A characteristic polynomial for a lattice exciton on a triangular prism

The bonds ⟨ij⟩ are 1–2, 1–3, 1–4, 2–3, 2–5, 3–6, 4–5, 4–6, 5–6. An electron hops with amplitude −t and a hole with −t′. They have energy U on the same site and V on bonded sites. Enclose the lowest eigenvalue E₀ for
  (a) t = 1; t′ = 3; U = −8; V = −1
  (b) t = 2; t′ = 3; U = −2; V = 0
  (c) t = 1; t′ = 1; U = −4; V = 0
  (d) t = 3 on 1–4, 2–5, 3–6 and 2 elsewhere; t′ = 3; U = −12; V = −2

Bounds are rounded outwards (lower ones down, upper ones up). Percentages come from the rounded numbers as printed.

(a) Let ψ depend on the particles' sites, in the order named. No off-diagonal element is positive, so by Perron–Frobenius some ground state is nonnegative and has every symmetry. Up to the site permutations (1 5 3 4 2 6) and (1 2)(4 5), the amplitudes (with their weights) are ψ₁ on [1,1] (6), ψ₂ on [1,2] (12), ψ₃ on [1,4] (6), ψ₄ on [1,5] (12). The weight w counts the configurations that share an amplitude. H is symmetric for the squared norm Σ wψ², and ⟨H⟩ = Σ wψ(Hψ)/Σ wψ². On the amplitudes, H acts as
  (Hψ)₁ = −8ψ₁ − 8ψ₂ − 4ψ₃
  (Hψ)₂ = −4ψ₁ − 5ψ₂ − 4ψ₄
  (Hψ)₃ = −4ψ₁ − ψ₃ − 8ψ₄
  (Hψ)₄ = −4ψ₂ − 4ψ₃ − 4ψ₄
The sums of the principal minors, size by size, are −8 − 5 − 1 − 4 = −18; 8 − 8 + 32 + 5 + 4 − 28 = 13; 72 + 96 + 288 + 156 = 612; −1440. So q(x) = det(x − H) = x⁴ + 18x³ + 13x² − 612x − 1440.

Expand about a whole number just below the spectrum: q(−15 + u) = u⁴ − 42u³ + 553u² − 2352u + 540. The roots u are real because H is Hermitian, and positive because the signs alternate. With cₖ the coefficient of uᵏ, Σ 1/u = −c₁/c₀ and Σ 1/u² = (c₁² − 2c₀c₂)/c₀², and each sum exceeds the term of the lowest root. Σ 1/u = 196/45 gives E₀ ≥ −14.7705 (Newton's step), and Σ 1/u² = (2352² − 2·540·553)/540² gives E₀ ≥ −15 + 540/√4934664 ≥ −14.7570. The quotient of the sums is a weighted mean of the roots, so E₀ ≤ −15 + 2352·540/4934664 ≤ −14.7426. The trial state ψ = (7, 4, 4, 3) has Hψ = (−104, −60, −56, −44) and ⟨H⟩ = (−4368 − 2880 − 1344 − 1584)/(294 + 192 + 96 + 108) = −1696/115 ≤ −14.7478.

Hence −14.7570 ≤ E₀ ≤ −14.7478, a gap of 0.14% of the trial energy's depth below the best unsymmetrized configuration (at −8). Numerically (uncertified) E₀ ≈ −14.75675, so the upper bound has 97% of the slack.

(b) Now
  (Hψ)₁ = −2ψ₁ − 10ψ₂ − 5ψ₃
  (Hψ)₂ = −5ψ₁ − 5ψ₂ − 5ψ₄
  (Hψ)₃ = −5ψ₁ − 10ψ₄
  (Hψ)₄ = −5ψ₂ − 5ψ₃ − 5ψ₄
The minors add to −2 − 5 − 5 = −12; −40 − 25 + 10 − 50 = −105; 125 + 250 + 225 + 250 = 850; −500. So q(x) = x⁴ + 12x³ − 105x² − 850x − 500.

Now q(−16 + u) = u⁴ − 52u³ + 855u² − 4658u + 2604. Σ 1/u = 2329/1302 gives E₀ ≥ −15.4410, and Σ 1/u² = (4658² − 2·2604·855)/2604² gives E₀ ≥ −16 + 2604/√17244124 ≥ −15.3730. Their quotient gives E₀ ≤ −16 + 4658·2604/17244124 ≤ −15.2966. The trial state ψ = (6, 5, 5, 5) has Hψ = (−87, −80, −80, −75) and ⟨H⟩ = (−3132 − 4800 − 2400 − 4500)/(216 + 300 + 150 + 300) = −2472/161 ≤ −15.3540.

Hence −15.3730 ≤ E₀ ≤ −15.3540, a gap of 0.14% of the trial energy's depth below the best unsymmetrized configuration (at −2). Numerically E₀ ≈ −15.3711, so the upper bound has 90% of the slack.

(c) Now
  (Hψ)₁ = −4ψ₁ − 4ψ₂ − 2ψ₃
  (Hψ)₂ = −2ψ₁ − 2ψ₂ − 2ψ₄
  (Hψ)₃ = −2ψ₁ − 4ψ₄
  (Hψ)₄ = −2ψ₂ − 2ψ₃ − 2ψ₄
The minors add to −4 − 2 − 2 = −8; −4 + 8 − 8 = −4; 8 + 16 + 40 + 16 = 80; −64. So q(x) = x⁴ + 8x³ − 4x² − 80x − 64.

Now q(−8 + u) = u⁴ − 24u³ + 188u² − 528u + 320. Σ 1/u = 33/20 gives E₀ ≥ −7.3940, and Σ 1/u² = (528² − 2·320·188)/320² gives E₀ ≥ −8 + 320/√158464 ≥ −7.1962. Their quotient gives E₀ ≤ −8 + 528·320/158464 ≤ −6.9337. The trial state ψ = (8, 4, 4, 3) has Hψ = (−56, −30, −28, −22) and ⟨H⟩ = (−2688 − 1440 − 672 − 792)/(384 + 192 + 96 + 108) = −466/65 ≤ −7.1692.

Hence −7.1962 ≤ E₀ ≤ −7.1692, a gap of 0.85% of the trial energy's depth below the best unsymmetrized configuration (at −4). Numerically E₀ ≈ −7.1775, so the lower bound has 69% of the slack.

(d) Now
  (Hψ)₁ = −12ψ₁ − 10ψ₂ − 6ψ₃
  (Hψ)₂ = −5ψ₁ − 7ψ₂ − 6ψ₄
  (Hψ)₃ = −6ψ₁ − 2ψ₃ − 10ψ₄
  (Hψ)₄ = −6ψ₂ − 5ψ₃ − 5ψ₄
The minors add to −12 − 7 − 2 − 5 = −26; 34 − 12 + 60 + 14 − 1 − 40 = 55; 184 + 262 + 660 + 352 = 1458; −5788. So q(x) = x⁴ + 26x³ + 55x² − 1458x − 5788.

Now q(−21 + u) = u⁴ − 58u³ + 1063u² − 6414u + 2780. Σ 1/u = 3207/1390 gives E₀ ≥ −20.5666, and Σ 1/u² = (6414² − 2·2780·1063)/2780² gives E₀ ≥ −21 + 2780/√35229116 ≥ −20.5317. Their quotient gives E₀ ≤ −21 + 6414·2780/35229116 ≤ −20.4938. The trial state ψ = (11, 6, 6, 4) has Hψ = (−228, −121, −118, −86) and ⟨H⟩ = (−15048 − 8712 − 4248 − 4128)/(726 + 432 + 216 + 192) = −5356/261 ≤ −20.5210.

Hence −20.5317 ≤ E₀ ≤ −20.5210, a gap of 0.13% of the trial energy's depth below the best unsymmetrized configuration (at −12). Numerically E₀ ≈ −20.5311, so the upper bound has 94% of the slack.